Replacing the long-range repulsion in a nine-dot piece of the triangular lattice by a short-range lower bound

The dots, with one orbital each, lie on a triangular grid:

   1   2
 3   4   5   6   7
           8   9

The 14 nearest-neighbour bonds are 1–2, 3–4–5–6–7, 8–9, 1–3, 1–4, 2–4, 2–5, 5–8, 6–8, 6–9 and 7–9. The Hamiltonian is H = −t Σ hᵢⱼ + U Σ nᵢ↑nᵢ↓ + Σ Vᵢⱼnᵢnⱼ, where hᵢⱼ = Σσ (c†ᵢσ cⱼσ + h.c.) hops along a bond. Here t = 1 and U = 20, so energies are in units of t. The last sum has each pair of dots once. At r spacings apart, Vᵢⱼ is 6/r rounded to 0.01.

E₀ is the lowest energy of this finite extended Hubbard model with five electrons. How much of the repulsion can a short-range model keep, while staying below it as an operator?

Bounds are rounded outwards (lower ones down, upper ones up), and the uniform repulsion W is rounded down. Errors come from the printed numbers.

Up to one-body terms the repulsion is ½Σᵢⱼ Vᵢⱼnᵢnⱼ, with Vᵢᵢ = U. Its rows for inequivalent dots are:
dot 1: 20.00, 6.00, 6.00, 6.00, 3.46, 2.27, 1.66, 2.27, 1.73
dot 2: 6.00, 20.00, 3.46, 6.00, 6.00, 3.46, 2.27, 3.00, 2.27
dot 3: 6.00, 3.46, 20.00, 6.00, 3.00, 2.00, 1.50, 2.27, 1.66
dot 4: 6.00, 6.00, 6.00, 20.00, 6.00, 3.00, 2.00, 3.46, 2.27
dot 5: 3.46, 6.00, 3.00, 6.00, 20.00, 6.00, 3.00, 6.00, 3.46

Put xᵢ = nᵢ − ρᵢ, with ρ = (0.63, 0.45, 0.91, 0.27, 0.48, 0.27, 0.91, 0.45, 0.63) rounded from the symmetry-averaged density of H's numerical ground state, so that Σxᵢ = 0; all eigenvalues below are on such neutral vectors. If V − W is positive semidefinite on them, dropping ½x·(V − W)x can only lower the energy. This is Onsager's argument, and it leaves the repulsion W and a one-body potential. The simpler model's ground state, tried in the full H, also gives an upper bound. A uniform on-site W can be as large as V's least eigenvalue, 11.861, whose charge pattern is (0.26, −0.30, 0.03, −0.33, 0.68, −0.33, 0.03, −0.30, 0.26). With W = 11.86, the dropped term's mean in H's numerical ground state is spread over V's eigenvectors as follows.

eigenvalue v | ⟨x²⟩ along it | ½(v − 11.86)⟨x²⟩
11.861 | 0.4158 | 0.0002
12.602 | 0.2737 | 0.102
12.721 | 0.2948 | 0.127
13.760 | 0.2982 | 0.283
14.727 | 0.2221 | 0.318
16.524 | 0.1691 | 0.394
18.723 | 0.1516 | 0.520
27.765 | 0.0687 | 0.546

A small semidefinite program then chooses, for each of two ranges, a W that is positive semidefinite on neutral vectors and makes that mean nearly least, and V − W ⪰ 0 is checked exactly after rounding. The table has one entry of each symmetry class where some W isn't 0.

dot or pair | V | W on-site | W up to one bond
1 | 20.00 | 12.55 | 16.84
2 | 20.00 | 12.48 | 14.13
3 | 20.00 | 12.55 | 17.99
4 | 20.00 | 12.72 | 16.79
5 | 20.00 | 10.64 | 14.95
1–2 | 6.00 | 0 | 1.75
1–3 | 6.00 | 0 | 3.53
1–4 | 6.00 | 0 | 3.26
2–4 | 6.00 | 0 | 1.95
2–5 | 6.00 | 0 | 1.30
3–4 | 6.00 | 0 | 3.78
4–5 | 6.00 | 0 | 1.97

Each interacting model's energy is certified by Cholesky factorization in every spin sector, in about 1.1 s. The best determinant found gives 27.429, which is 1.260 above the last row's upper bound. Errors are measured from that bound, as shares of this correlation energy.

W | largest eigenvalue of V − W | dropped term's mean in H's state | Σ⟨nᵢ↑nᵢ↓⟩ in the simpler model | E₀ ≥ | E₀ ≤ | lower bound's error
none (Hartree) | 27.77 | 13.523 | 1.07 | 1.439 | 48.850 | 1963%
uniform on-site | 15.91 | 2.290 | 0.08 | 23.494 | 26.659 | 212%
on-site | 15.18 | 1.865 | 0.08 | 24.011 | 26.538 | 171%
up to one bond | 4.88 | 0.453 | 0.06 | 25.671 | 26.220 | 40%
all of V | 0.00 | 0.000 | 0.06 | 26.168 | 26.169 | –

Cutting V off in the fluctuations x, while keeping the one-body potential, isn't safe. Taking U alone or U and the bonds' Vᵢⱼ as W leaves least eigenvalues of −8.14 and −8.34 in V − W, and gives energies of about 30.779 and 25.925, the first of which is above E₀.